The kinetic energy of carbonyl fluoride from energy bounds alone

Carbonyl fluoride, F₂CO, is planar (yz), with C–O in that order along the twofold axis z. It has C–F = 1.32 Å, C–O = 1.17 Å and ∠FCO = 126°. Ĥ is the Coulomb Hamiltonian of 10 electrons (22 more are frozen) in 9 orbitals: 1a₂² 8a₁² 4b₂² 2b₁² 5b₂² of Hartree–Fock (RHF) in cc-pVDZ, and the span of their 4 most occupied MP2 natural virtuals. Its rounded integrals define a finite-basis problem, not the continuum one. Energies are in mEh, with totals counted from E(RHF) = −311.633 Eh. The Fock levels are 1a₂ −718 (100% on F), 8a₁ −700 (55% on O), 4b₂ −695 (99% on F), 2b₁ −573 (65% on O), 5b₂ −553 (82% on O), 3b₁ 354 (59% on C), 6b₂ 804, 9a₁ 830 and 10a₁ 1076. Percentages are uncertified weights of orbitals on sets of like atoms and, below, of vectors in excitations i → a of the RHF determinant (only the largest are listed).

ψ is the lowest of 1374 ¹A₁ states (in C₂v), and A is the kinetic energy, ½Σp² over the 10 active electrons (in Eh). Operators are projected on these states. Enclose ⟨A⟩ in ψ from the concavity of the lowest energy of Ĥ + λA, using a sharp floor under the second level and these trial states, found anew at each λ in fixed orbitals: configuration interaction truncated by excitation rank. Bounds are rounded outwards. Widths are taken from the printed bounds; other table entries, intermediate steps and diagnostics use unrounded values.

As exceptions, the worked example's bounds on ⟨A⟩, its δ, each λ* and ratios quoted in the text come from the printed numbers. The Ritz bound U is rounded up, and Temple's L down.

Shell by shell, RHF gives 2×3.244 (1a₂) + 2×2.893 (8a₁) + 2×3.422 (4b₂) + 2×2.344 (2b₁) + 2×2.617 (5b₂) ≈ 29.04. A's spectrum lies between A₋ = 26.5 and A₊ = 44.8. With ψ as a trial state, the lowest ¹A₁ level of Ĥ + λ(A − 29) obeys E₀(λ) ≤ E₀(0) + λ(⟨A⟩ − 29). So ⟨A⟩ is enclosed by a Ritz bound U ≥ E₀(0) and Temple's L = E − σ²/(β − E) ≤ E₀(±λ), where E and σ are a trial state's mean energy and spread. β is the second level (at λ = 0, 85% 2b₁ → 3b₁) rounded down, and is proved by an untimed Cholesky factorization after lifting the lowest state. λ is in mEh per Eh.

CISDT (277 functions) has U = −81.1. At λ = 100, L = −104.62 − 93.072²/(647 + 104.62) ≈ −116.2, so ⟨A⟩ ≥ 29 + (−116.2 + 81.1)/100 ≈ 28.6. At λ = −50, L = −96.12 − 107.89²/(455 + 96.12) ≈ −117.3, so ⟨A⟩ ≤ 29 + (−81.1 + 117.3)/50 ≈ 29.8.
λ | E | σ | β | L | ⟨A⟩
−200 | −306.2 | 123 | 54 | −348.1 | ≤ 30.4
−100 | −134.5 | 106 | 352 | −157.9 | ≤ 29.8
−50 | −96.1 | 108 | 455 | −117.3 | ≤ 29.8
−20 | −84.7 | 108 | 506 | −104.4 | ≤ 30.2
−10 | −82.5 | 107 | 521 | −101.7 | ≤ 31.1
0 | −81.2 | 107 | 535 | −99.7 | –
20 | −80.7 | 105 | 563 | −98.0 | ≥ 28.1
50 | −85.2 | 101 | 598 | −100.3 | ≥ 28.6
100 | −104.6 | 93.1 | 647 | −116.2 | ≥ 28.6
200 | −179.4 | 74.8 | 708 | −185.7 | ≥ 28.4
500 | −583.8 | 86.7 | 704 | −589.7 | ≥ 27.9

Summed over excited states, the uncertified curvature −E₀″(0) is χ = 2×0.527²/1021 (39% 5b₂ → 6b₂) + 2×0.401²/1030 (55% 5b₂² → 3b₁²) + 2×1.37²/1192 (39% 8a₁ → 9a₁) + 2×1.22²/1195 (53% 4b₂ 5b₂ → 3b₁²) + … ≈ 0.00747. If the uncertainty δ = U − L(0) = 18.6 and χ stayed constant, ±λ would give a width of 2δ/λ + χλ, which is least, 1.1, at λ* = √(37.2/0.00747) ≈ 71. Of the actual 1.2, rounding aside, about 49% comes from curvature, 43% from the errors of L and the rest from the error of U. Upper bounds E cannot replace L: doing so at λ = ±1 would claim [29.0921, 29.0996], and miss the true 29.1029.

For each trial space, trying round λ in a range set by λ*, the excitation gap and A's spread, and with the width in units of 0.0629, the distance from RHF's 29.0400 to the uncertified true 29.1029:
trial | dimension | ms each | δ | λ* | best λ tried | lower | upper | width
RHF | 1 | <0.1 | 380 | 320 | 200, −100 | A₋ | 37 | 170
CISD | 67 | 0.6 | 22 | 77 | 100, −50 | 28.5 | 30.0 | 24
CISDT | 277 | 5 | 19 | 71 | 100, −50 | 28.6 | 29.8 | 19
CISDTQ | 720 | 51 | 0.39 | 10 | ±10 | 29.02 | 29.19 | 2.7
CISDTQ5 | 1119 | 210 | 0.20 | 7.3 | ±10 | 29.04 | 29.17 | 2.1
CISDTQ56 | 1328 | 410 | 0.0015 | 0.63 | ±0.5 | 29.0980 | 29.1078 | 0.16

From CISDT to CISDTQ56, δ shrinks 13000-fold and the width 120-fold. The RHF value, 29.04001, is first excluded by CISDTQ56, and that proves that correlation in this space raises ⟨A⟩ by 0.0579 to 0.0678 Eh. Of the uncertified shift, 0.063, changes of occupation (chiefly 8a₁ −0.011, 2b₁ −0.035, 5b₂ −0.020, 3b₁ +0.038 and 6b₂ +0.020) supply 0.107. The other −0.044 is off-diagonal, A_pq times the density matrix, with its largest terms from 5b₂–6b₂ (2×1.09×(−0.0148) ≈ −0.032), 4b₂–6b₂ (2×0.455×(−0.00704) ≈ −0.0064) and 8a₁–10a₁ (2×0.223×(−0.0126) ≈ −0.0056).

Varying C–F, with new orbitals but λ kept near its best value above, CISDTQ56 gives:
C–F | RHF value | β − U | δ | λ | lower | upper
1.10 Å | 29.058 | 701 | 0.0013 | ±0.5 | 29.141 | 29.152
1.32 Å | 29.04 | 619 | 0.0015 | ±0.5 | 29.0980 | 29.1078
1.50 Å | 29.539 | 576 | 0.00059 | ±0.5 | 29.5696 | 29.5796
1.80 Å | 30.424 | 253 | 0.0050 | ±0.5 | 30.435 | 30.467
2.10 Å | 30.664 | 129 | 0.022 | ±1 | 31.036 | 31.115

So ⟨A⟩ is lower at 1.32 Å than at any other value shown.